The monomer–dimer gas on the CdSO₄ net with two types of bond

The infinite CdSO₄ net has sites A and B in each cell (r₁,r₂,r₃). With a bare letter meaning cell 0, the bonds of type 1 are the translates of A–A(0,1,0), A–B and B–B(1,0,0); those of type 2 are the translates of A–B(0,0,−1). Dimers cover bonds, no two sharing a site, with activity 2z on type 1 and z on type 2, where z = 2. Bound the pressure p = lim (ln Z)/N per site.

Bounds are rounded outwards (lower ones down, upper ones up), and the gaps between them come from the printed numbers.

By Heilmann–Lieb the matching polynomial's roots are real, with squares x ≤ 4×6 = 24, as a path continues along bonds of total weight at most 6. So p is the mean of g(x) = ½ ln(1 + 2x), whose derivatives alternate in sign. By Godsil, ⟨xᵏ⟩ counts closed walks of length 2k on the tree of self-avoiding paths, each outward step weighted by its activity over z.

From any site, the paths of 1, 2, … steps weigh 7, 36, 186, 960, 4956, and the closed walks of 2, 4, … steps 7, 7² + 3×2×5 + 6 = 85, 7³ + 2×7×36 + 3×2×5² + 6² + 186 = 1219, then 19009 and 312007.
With two rings of 6 bonds per cell, of total weight 32, the mean first departs from that on the tree of all non-reversing paths at k = 6: 5302885 − 12×32/2 = 5302693.

For k = 0, 1, …, the moments mₖ = ⟨xᵏ⟩ begin 1, 7, 85, 1219, 19009, 312007, 5302693, 92431955. The means of (24 − x)xᵏ begin 17, 83, 821, 10247, 144209, 2185475.

A Gauss, Radau or Lobatto rule replaces the spectrum by a few weighted nodes with the same moments up to order K, fixing none, one or both ends of x's range as nodes. The others are the roots of a polynomial that is orthogonal under the weight which vanishes at those ends. The rule integrates a Hermite interpolant of g, whose remainder has one sign, so rules with a node at 0 give lower bounds and the others upper bounds.
K = 1: Lobatto gives (17/24) g(0) + (7/24) g(24), so p ≥ 0.567.
   Gauss gives g(7), so p ≤ 1.355.
K = 2: Radau gives (36/85) g(0) + (49/85) g(85/7), so p ≥ 0.931.
   Radau gives (289/325) g(83/17) + (36/325) g(24) ≈ 1.057 + 0.216, so p ≤ 1.273.
K = 3: Lobatto gives (589/1642) g(0) + 0.59475 g(821/83) + (109/2342) g(24) ≈ 0 + 0.9023 + 0.0906, so p ≥ 0.992.
   Gauss, from the roots of 3x² − 52x + 109, gives 0.6338 g((26 − √349)/3) + 0.3662 g((26 + √349)/3) ≈ 0.5614 + 0.6275, so p ≤ 1.189.
K = 4: Radau, from the roots of 109x² − 2454x + 10817, gives 0.2685 g(0) + 0.48354 g(6.0149) + 0.24799 g(16.499) ≈ 0 + 0.6207 + 0.4372, so p ≥ 1.057.
   Radau, from the roots of 589x² − 8838x + 14705, gives 0.5648 g(1.906) + 0.4147 g(13.10) + 0.02047 g(24) ≈ 0.444 + 0.685 + 0.040, so p ≤ 1.169.
K = 5: Lobatto, from the roots of 2941x² − 59276x + 223243, gives 0.2407 g(0) + 0.45202 g(5.013) + 0.29805 g(15.14) + 0.0092088 g(24) ≈ 0 + 0.542 + 0.513 + 0.018, so p ≥ 1.073.
   Gauss, from the roots of 121x³ − 3351x² + 22873x − 22775, gives 0.44739 g(1.1963) + 0.3767 g(8.983) + 0.1759 g(17.52) ≈ 0.2733 + 0.5542 + 0.3153, so p ≤ 1.143.
K = 6: Radau, from the roots of 22775x³ − 747863x² + 6942203x − 15910319, gives 0.1961 g(0) + 0.37505 g(3.4216) + 0.2991 g(11.22) + 0.12975 g(18.193) ≈ 0 + 0.3862 + 0.4717 + 0.2349, so p ≥ 1.092.
   Radau, from the roots of 268705x³ − 6808657x² + 41297149x − 34775065, gives 0.4101 g(1.001) + 0.3666 g(7.839) + 0.21918 g(16.499) + 0.004165 g(24) ≈ 0.2254 + 0.5158 + 0.3864 + 0.0081, so p ≤ 1.136.

Gaps are relative to the last row's midpoint, p ≈ 1.11, and some odd K are skipped.
K | p ≥ | p ≤ | gap/p
6 | 1.092 | 1.136 | 4.0%
7 | 1.098 | 1.126 | 2.5%
8 | 1.105 | 1.124 | 1.7%
10 | 1.1099 | 1.1180 | 0.73%
12 | 1.1120 | 1.1157 | 0.33%
13 | 1.1123 | 1.1149 | 0.23%
These rules and 13 exact moments took 0.5 s. The Mayer series begins 7 − 85 + 4876/3 − 38018 ≈ −36471, with growing terms. Over a range of z, K = 8 gives:
z | p ≥ | p ≤
1/2 | 0.6210 | 0.6222
1 | 0.8501 | 0.8558
2 | 1.105 | 1.124
4 | 1.377 | 1.419
8 | 1.658 | 1.735
20 | 2.039 | 2.173

The covered share of the sites is ρ = ⟨zx/(1 + zx)⟩. Its derivatives in x alternate too, and the rules without the top node are Padé approximants. These are the first few.
ρ ≤ 7z/(1 + 7z) ≤ 0.9334
ρ ≥ 49z/(7 + 85z) ≥ 0.5536
ρ ≤ (21z + 109z²)/(3 + 52z + 109z²) ≤ 0.8803
ρ ≥ (763z + 7913z²)/(109 + 2454z + 10817z²) ≥ 0.6871
ρ ≤ (847z + 13172z² + 22775z³)/(121 + 3351z + 22873z² + 22775z³) ≤ 0.8434
K = 13 gives 0.784 ≤ ρ ≤ 0.795. The Bethe approximation, which ignores rings, gives p ≈ 1.1136, and that is not excluded by the bounds.